Weighted Anderson clusters for the spin-(½, 1, 1, ½) Heisenberg chain of linked tetrahedra

Each cell n ∈ ℤ has spins aₙ, bₙ, cₙ and dₙ of lengths ½, 1, 1 and ½ (ħ = 1), and

H = Σₙ [aₙ·bₙ + aₙ·cₙ + aₙ·dₙ + bₙ·cₙ + bₙ·dₙ + cₙ·dₙ + 0.25 dₙ·aₙ₊₁].

Bound the ground-state energy per cell, e, by sharing each coupling among its copies in a finite cluster, equally and then optimally.

Gaps come from the printed, rounded bounds.

If the translates of K add up to H, then e is at least K's lowest level. All bounds are verified and rounded outwards. On the consecutive sites a₁, b₁, c₁, d₁, a₂, b₂ (written a₁…b₂), equal shares give

K = (1/2) (a₁·b₁ + a₂·b₂) + a₁·c₁ + a₁·d₁ + b₁·c₁ + b₁·d₁ + c₁·d₁ + (1/4) d₁·a₂.

The sectors of K begin at −3.508 for total spin ½ (13 multiplets), −2.782 for 3/2 (17), −1.791 for 5/2 (12), 0.202 for 7/2 (5) and 3.3125 for 9/2 (1). So e ≥ −3.508.

The lowest multiplet has ⟨a₁·b₁⟩ = 0.50 and ⟨a₂·b₂⟩ = −0.99. To first order, moving part of a positive coupling to a copy with a higher mean raises the level. Optimizing and rounding gives

K = a₁·b₁ + a₁·c₁ + a₁·d₁ + b₁·c₁ + b₁·d₁ + c₁·d₁ + 0.25 d₁·a₂.

The sectors of K begin at −(37 + 2√13)/16 ≈ −2.7632 for total spin ½, −(37 + 2√13)/16 ≈ −2.7632 for 3/2, −1.789 for 5/2, 0.203 for 7/2 and 3.3125 for 9/2. So e ≥ −2.7632. These shares leave b₂ out altogether.

Matrix-product states of bond dimension χ give e ≤ −2.7520 (χ = 2), −2.75623 (χ = 4) and −2.75624 (χ = 16 to 48). For 10 of the 21 clusters tried, picked by their results, the table has the lower bound with equal shares, that level's total spin, and the bound with optimized shares. A gap is the distance to −2.75624 as a fraction of |e| ≈ 2.75624.

cluster | spins | states | equal shares | total spin | gap | optimized | gap | time
a₁…a₂ | 5 | 72 | −2.7632 | degenerate | 0.25% | −2.7632 | 0.25% | 0.01 s
d₁…a₃ | 6 | 144 | −2.7632 | 0 | 0.25% | −2.7632 | 0.25% | 0.02 s
a₁…c₂ | 7 | 648 | −2.7632 | degenerate | 0.25% | −2.7632 | 0.25% | 0.02 s
a₁…d₂ | 8 | 1296 | −2.7632 | degenerate | 0.25% | −2.7632 | 0.25% | 0.03 s
a₁…a₃ | 9 | 2592 | −2.7598 | degenerate | 0.13% | −2.75675 | 0.019% | 0.1 s
d₁…d₃ | 9 | 2592 | −2.7598 | degenerate | 0.13% | −2.75675 | 0.019% | 0.1 s
b₁…b₃ | 9 | 3888 | −3.506 | 1 | 27% | −2.7632 | 0.25% | 0.3 s
c₁…c₃ | 9 | 3888 | −3.506 | 1 | 27% | −2.7632 | 0.25% | 0.3 s
d₁…a₄ | 10 | 5184 | −2.7577 | 0 | 0.053% | −2.75675 | 0.019% | 0.2 s
c₁…a₄ | 11 | 15552 | −3.256 | 1 | 18% | −2.75675 | 0.019% | 2 s

So −2.75675 ≤ e ≤ −2.75624. The lower bound comes from the row a₁…a₃, by a separate certificate that is not printed. On d₁…d₃ optimizing gains 0.00305. With the rest kept equal, reweighting aₙ·bₙ, aₙ·cₙ, aₙ·dₙ, bₙ·cₙ, bₙ·dₙ and cₙ·dₙ alone recovers 99.7% of the unrounded gain; dₙ·aₙ₊₁ alone, 41% (separate gains need not add up).

On d₁…d₃, the rounded shares below, listed from left to right, prove e ≥ −2.75692. This cluster's −2.75675 in the table above uses the shares before rounding. At the optimum, some state of the lowest level gives all copies of a term one mean. The means are uncertified.

term | copies' means at equal shares (averaged over several lowest states) | new shares | common mean at the optimum | trial state
aₙ·bₙ | 0.00, −0.25 | 0.86, 0.14 | −0.00002 | −0.249
aₙ·cₙ | 0.00, −0.25 | 0.86, 0.14 | 0.00002 | −0.209
aₙ·dₙ | −0.73, −0.25 | 0.93, 0.07 | −0.742 | −0.287
bₙ·cₙ | −2.00, −1.50 | 0.85, 0.15 | −2.000 | −1.540
bₙ·dₙ | 0.00, −0.25 | 0.92, 0.08 | 0.00002 | −0.209
cₙ·dₙ | 0.00, −0.25 | 0.92, 0.08 | −0.00002 | −0.249
dₙ·aₙ₊₁ | −0.11, −0.05 | 0.12, 0.13 | −0.058 | −0.052

Periodic rings have the uncertified energies per cell −2.7632 for 2 cells (below [−2.75675, −2.75624]) and −2.756746 for 3 (inside).

With coupling J on dₙ·aₙ₊₁, the cluster a₁…b₂ has these rounded best shares. The upper bounds use χ ≤ 16.

J | equal-share bound | shares of aₙ·bₙ | e ≥ | e ≤
0.125 | −3.502 | 1, 0 | −2.7532 | −2.7515
0.375 | −3.519 | 1, 0 | −2.78125 | −2.764
0.5 | −3.534 | 1, 0 | −2.809 | −2.776
0.75 | −3.580 | 1, 0 | −2.889 | −2.813